The magnetization curve of a spin-½ Heisenberg strip with four sites, two squares, one octagon and one pendant spin per cell

Each cell n ∈ ℤ has spins aₙ, bₙ, cₙ and dₙ of length ½ (ħ = 1), and

H = H₀ − h Sᶻ_total, with H₀ = Σₙ [aₙ·bₙ + bₙ·cₙ + aₙ·aₙ₊₁ + cₙ·cₙ₊₁ − bₙ·dₙ − bₙ·bₙ₊₁].

Bound M, the ground state's Sᶻ per cell, for h ≥ 0.

Bounds on energies, M and h are rounded outwards (lower ones down, upper ones up). Widths come from the printed bounds.

Let e(h) be the ground-state energy per cell. At h = 2.5, the translates of

K = 0.5 a₁·b₁ + 0.5 a₂·b₂ + 0.5 b₁·c₁ + 0.5 b₂·c₂ + a₁·a₂ + c₁·c₂ − b₁·d₁ − b₁·b₂ − 1.25 aᶻ₁ − 1.25 aᶻ₂ − (25/24) bᶻ₁ − (35/24) bᶻ₂ − 1.25 cᶻ₁ − 1.25 cᶻ₂ − 2.5 dᶻ₁

add up to H. The lowest sectors of K begin at −3.147 for total Sᶻ = ½ (35 states), −4.559 for 3/2 (21), −4.562 for 5/2 (7) and −4.5 for 7/2 (1). So e(2.5) ≥ −4.562.

Below, L ≤ e comes in the same way from clusters of up to eleven spins, with optimized weights. These are separate certificates, which are not printed, and L(2.5) = −4.543 improves on the bound from K. A matrix-product state with ⟨H₀⟩ ≤ ε and magnetization m (both rounded safely) gives e ≤ U = ε − hm, rounded up. Reversing all spins shows that M ≥ 0 for h > 0. A ground state at h is a trial state at h′, so (h′ − h)M ≤ U(h) − L(h′), and the best h′ on each side gives the last column. A cluster certificate proves M = 2 for h > 2.624.

h | ε | m | U | L | proved M
0 | −1.607 | 0.4754 | −1.607 | −1.77 | within ±1.02
0.25 | −1.5815 | 0.8014 | −1.7818 | −1.926 | 0.04 to 1.13
0.5 | −1.5376 | 0.9212 | −1.9982 | −2.134 | 0.45 to 1.22
0.75 | −1.4896 | 1.0006 | −2.24 | −2.369 | 0.62 to 1.31
1 | −1.4252 | 1.0734 | −2.4986 | −2.627 | 0.76 to 1.37
1.25 | −1.3396 | 1.1495 | −2.7764 | −2.908 | 0.85 to 1.42
1.5 | −1.2298 | 1.2292 | −3.0736 | −3.216 | 0.93 to 1.47
1.75 | −1.086 | 1.3176 | −3.3918 | −3.546 | 1.02 to 1.54
2 | −0.891 | 1.4213 | −3.7336 | −3.878 | 1.10 to 1.62
2.25 | −0.6065 | 1.5548 | −4.1048 | −4.21001 | 1.19 to 1.76
2.5 | −0.0964 | 1.7683 | −4.5171 | −4.543 | 1.30 to 1.94
2.75 | 0.5 | 2 | −5 | −5 | 2

The trial magnetization rises at every step of this grid until it saturates.

At h = 1.25, the rows 0.5 and 2.5 give (−2.134 + 2.7764)/0.75 ≤ M ≤ (−2.7764 + 4.543)/1.25. That interval depends on the cluster (a run of sites in the order a₁, b₁, c₁, d₁, a₂, …) as follows.

best of up to three clusters of each length, by the sum of both L | L(0.5) | L(2.5) | M(1.25) | width, as a part of saturation | time
a₁…c₂ | −2.56 | −4.562 | 0.28 to 1.43 | 58% | 0.07 s
a₁…d₂ | −2.559 | −4.562 | 0.28 to 1.43 | 58% | 0.07 s
a₁…a₃ | −2.334 | −4.552 | 0.58 to 1.43 | 43% | 0.3 s
a₁…b₃ | −2.332 | −4.552 | 0.59 to 1.43 | 42% | 0.7 s
first table (up to 11 spins) | −2.134 | −4.543 | 0.85 to 1.42 | 29% | 1 s

The rounded table can't prove an exactly flat plateau, but it limits how wide one can be. A state of magnetization M has ⟨H₀⟩ ≥ L + hM for every row of the first table. To be a ground state it must lie at or below every trial energy, which is possible only between the fields listed here for chosen values of M.

M | ⟨H₀⟩ ≥ | lowest h | highest h
0 | −1.77 | 0 | (−1.5815 + 1.77)/0.8014 ≤ 0.24
1 | −1.619 | 0 | (−1.086 + 1.619)/(1.3176 − 1) ≤ 1.68